A ground-state bootstrap for a spin-½ chain with XIX, YXY, YYZ and ZYY terms

Each site n ∈ ℤ has a spin ½, with Pauli matrices Xₙ, Yₙ, Zₙ, and

H = Σₙ [−XₙXₙ₊₂ + YₙXₙ₊₁Yₙ₊₂ + 0.5 (YₙYₙ₊₁Zₙ₊₂ + ZₙYₙ₊₁Yₙ₊₂)].

Without a trial state, bound ⟨YₙYₙ₊₁Zₙ₊₂⟩ and the energy per site, e, in every translation-invariant ground state.

Bounds are rounded outwards (lower ones down, upper ones up). Widths and percentages come from the printed bounds.

A ground state is stationary and no local operator A can lower its energy, so ⟨[H, A]⟩ = 0 and ⟨A†[H, A]⟩ ≥ 0. Here

[H, Xₙ] = 2i(−Yₙ₋₂Xₙ₋₁Zₙ + 0.5Yₙ₋₂Yₙ₋₁Yₙ − 0.5Zₙ₋₂Yₙ₋₁Zₙ − 0.5Yₙ₋₁ZₙZₙ₊₁ − 0.5Zₙ₋₁ZₙYₙ₊₁ + 0.5YₙYₙ₊₁Yₙ₊₂ − ZₙXₙ₊₁Yₙ₊₂ − 0.5ZₙYₙ₊₁Zₙ₊₂),
[H, Yₙ] = 2i(−Xₙ₋₂Zₙ − ZₙXₙ₊₂ − 0.5Yₙ₋₂Yₙ₋₁Xₙ + Yₙ₋₁ZₙYₙ₊₁ − 0.5XₙYₙ₊₁Yₙ₊₂),
[H, Zₙ] = 2i(Xₙ₋₂Yₙ + YₙXₙ₊₂ + Yₙ₋₂Xₙ₋₁Xₙ + 0.5Zₙ₋₂Yₙ₋₁Xₙ + 0.5Yₙ₋₁XₙZₙ₊₁ − Yₙ₋₁YₙYₙ₊₁ + 0.5Zₙ₋₁XₙYₙ₊₁ + XₙXₙ₊₁Yₙ₊₂ + 0.5XₙYₙ₊₁Zₙ₊₂).

A semidefinite program over locally translation-invariant density matrices on four spins gives only ⟨YₙYₙ₊₁Zₙ₊₂⟩ ≤ 0.708. Each line adds one equation, or the real part of one inequality, rescaled and with its strings translated to the origin. It was picked for its gain and brevity, from up to 12 violated ones tried at that step. Its value at the previous optimum and the program's new bound follow. Any last steps that gained almost nothing are left out.
- A = X₁ − 2iY₁X₂: ⟨16X₁X₃ − 4X₁Z₂Z₃ − 8Y₁X₂Y₃ − 19Y₁Y₂Z₃ − 4Z₁X₂Z₃ − 11Z₁Y₂Y₃ − 4Y₁Y₂X₄⟩ ≥ 0 (was −13.44), and now ⟨YₙYₙ₊₁Zₙ₊₂⟩ ≤ 0.505.
- A = 2X₂ − iX₁Y₂: ⟨2X₁X₃ − 7Y₁X₂Y₃ − 7Y₁Y₂Z₃ − 2Z₁X₂Z₃ − 8Z₁Y₂Y₃ − 2Z₁Z₂X₃ − 2X₁Y₃Y₄⟩ ≥ 0 (was −4.90), and now ⟨YₙYₙ₊₁Zₙ₊₂⟩ ≤ 0.492.
- A = 2X₁ + Z₂ − 2iY₁X₂: ⟨4Z₁ − 10X₁X₃ + 4X₁Z₂Z₃ + 9Y₁X₂Y₃ + 15Y₁Y₂Z₃ + 6Z₁X₂Z₃ + 7Z₁Y₂Y₃ + 2Z₁Z₂X₃ + 4Y₁Y₂X₄ + 4Y₁X₃Y₄ + 2Y₁Y₃Z₄⟩ ≤ 0 (was 1.27), and now ⟨YₙYₙ₊₁Zₙ₊₂⟩ ≤ 0.489.

Starting afresh from e ≤ 2.001:
- A = Z₂ + 3iZ₁Y₂: ⟨12X₁Z₂ + 76X₁X₃ + 12Z₁X₄ − 6X₁Z₂Z₃ − 42Y₁X₂Y₃ + Y₁Y₂Z₃ − 6Z₁X₂Z₃ − 29Z₁Y₂Y₃⟩ ≥ 0 (was −124.00), and now e ≤ 0.613.
- A = Z₁ − 2X₂: ⟨2X₁X₃ + 2X₁Z₂Z₃ − 13Y₁X₂Y₃ − 11Y₁Y₂Z₃ + 2Z₁X₂Z₃ − 7Z₁Y₂Y₃⟩ ≥ 0 (was −16.36), and now e ≤ 0.264.
- A = Y₂ + 2iZ₁Z₂: ⟨8X₁Z₂ − 36X₁X₃ + 8Z₁X₄ + 22Y₁X₂Y₃ + 9Y₁Y₂Z₃ + 9Z₁Y₂Y₃⟩ ≤ 0 (was 20.72), and now e ≤ 0.051.
The short conditions tried left ⟨YₙYₙ₊₁Zₙ₊₂⟩ ≥ −0.708 almost or wholly unchanged.

The state may be averaged over complex conjugation and over the Pauli strings that commute with H, which settles many equations. With the remaining ones that fit the window (for single strings A within it), and the inequalities of all A on k adjacent spins, the bounds are as follows. Widths are those of e, relative to the estimate |e| ≈ 1.4302 from the trial state below.

spins | k | equations | ⟨YₙYₙ₊₁Zₙ₊₂⟩ | e | width / |e| | time
3 | 1 | 1 | −1 to 1.000 | −2.175 to 0.001 | 152% | 0.05 s
4 | 2 | 5 | −0.707 to 0.463 | −2.101 to 0.001 | 147% | 0.1 s
5 | 3 | 22 | −0.562 to 0.145 | −1.5711 to −0.650 | 64% | 2 s
6 | 3 | 92 | −0.523 to 0.097 | −1.528 to −0.655 | 61% | 21 s

A matrix-product state of bond dimension 32 has ⟨YₙYₙ₊₁Zₙ₊₂⟩ = −0.2810 and proves e ≤ −1.4302. On five spins:

conditions | ⟨YₙYₙ₊₁Zₙ₊₂⟩
equations only | −0.578 to 0.578
equations, k = 1 | −0.578 to 0.557
equations, k = 2 | −0.578 to 0.428
equations, k = 3 | −0.562 to 0.145
e ≤ −1.4302 only | −0.499 to 0.001
equations, k = 3, e ≤ −1.4302 | −0.446 to −0.063

The interval from commutators, of width 0.707, is 1.4 times wider than the one from the trial energy, of width 0.500. On five spins positivity alone gives e ≥ −1.5724, and commutators raise that to −1.5711, closing about 0.9% of its gap to −1.4302. Without a trial state, the best bounds are −0.523 ≤ ⟨YₙYₙ₊₁Zₙ₊₂⟩ ≤ 0.097 and −1.528 ≤ e ≤ −0.655. They come from the first table's row for six spins. The programs' certificates are not printed.